The order of the levels of a one-electron model of Fr³⁺

In the continuum in three dimensions, H = −½∇² + V(r) in atomic units, with V(r) = −(4 + 83/(1 + 4.6(e^(1.4r) − 1)))/r. The parameters are round model values. A level's label starts with its number of radial nodes plus ℓ + 1. In what order do the bound levels come, as 84 spin-½ particles fill them, and how short a proof does each step have?

Bounds are rounded outwards (lower ones down, upper ones up), and each staircase's heights away from the curve that it bounds, sometimes with an extra margin. Gaps between levels come from the printed numbers.

At a fixed energy ε, w = √r times the radial function obeys w″ = Qw in the variable ln r, with Q = (ℓ + ½)² + 2r²(V − ε). By Sturm's theorem its zeros count the sector's levels below ε, and raising Q can only remove zeros. So a staircase above Q can prove that one level is below ε, and a staircase below Q that the next is above. The table lists consecutive levels from a validated integration, leaving out the deepest, with the running number of states. It then gives the gap to the next level, between the middles of their intervals and relative to the lower one's binding energy, a separating ε, and the fewest steps found for the two staircases, with at most 60 each and round radii.

level | E between | states | gap | ε | steps
4d | −23.58 and −23.57 | 46 | 46% | −16 | 14 + 8
4f | −12.75 and −12.74 | 60 | 31% | −11.6 | 31 + 41
5s | −8.779 and −8.778 | 62 | 18% | – | none found
5p | −7.182 and −7.181 | 68 | 39% | −5.2 | 28 + 42
5d | −4.386 and −4.385 | 78 | 50% | −3.3 | 27 + 28
6s | −2.209 and −2.208 | 80 | 22% | – | none found
6p | −1.730 and −1.729 | 86 | 22% | – | none found
5f | −1.357 and −1.356 | 100 | 25% | −1.2 | 49 + 32
6d | −1.018 and −1.017 | 110 | 17% | – | none found
7s | −0.8490 and −0.8489 | 112 | – | – | –
In this model the 84 particles leave two places free in 6p.

One of these pairs of staircases is written out below. On a step of height ±k², let a be k times its length in ln r. Then y = w′/w becomes k(y + k tanh a)/(k + y tanh a) for +k², and k(y − k tan a)/(k + y tan a) for −k². A finite first step starts w at y = k, and the last step adds a zero if it's entered with y < −k. A wall is an infinitely high step, which starts w at zero or ends the count. Each row gives the radius where a step ends, its height (proved in interval arithmetic), a, the new y and the zeros so far. The proof itself uses unrounded a and y.

For 4d < −16, Q = 6.25 − 8r + 32r² − 830r/(23e^(1.4r) − 18), and a staircase above Q must give at least two zeros:
r | height | a | y | zeros
0.032 | 6.26 | – | 2.502 | 0
0.05 | 1.64 | 0.5715 | 1.575 | 0
0.065 | −0.29 | 0.1413 | 1.058 | 0
0.081 | −1.63 | 0.2810 | 0.5565 | 0
0.098 | −2.84 | 0.3211 | −0.003609 | 0
0.12 | −3.93 | 0.4015 | −0.8459 | 0
0.205 | −5.06 | 1.205 | −346.7 | 0
0.35 | −7.49 | 1.464 | 0.3153 | 1
0.42 | −6.35 | 0.4594 | −0.8771 | 1
0.49 | −4.68 | 0.3335 | −1.892 | 1
0.58 | −1.86 | 0.2300 | −3.275 | 1
0.71 | 3.36 | 0.3707 | −7.167 | 1
1.1 | 25.95 | 2.230 | 5.842 | 2
∞ | wall | – | – | 2

For 4f > −16, Q = 12.25 − 8r + 32r² − 830r/(23e^(1.4r) − 18), and a staircase below Q must give no zeros:
r | height | a | y | zeros
0.091 | 2.49 | – | 1.578 | 0
0.125 | 0.71 | 0.2675 | 1.207 | 0
0.155 | −0.39 | 0.1343 | 0.8903 | 0
0.195 | −1.34 | 0.2658 | 0.4757 | 0
0.4 | −1.98 | 1.011 | −1.150 | 0
0.5 | −0.75 | 0.1932 | −1.782 | 0
0.65 | 1.59 | 0.3308 | −2.513 | 0
∞ | 6.78 | – | k ≈ 2.604 | 0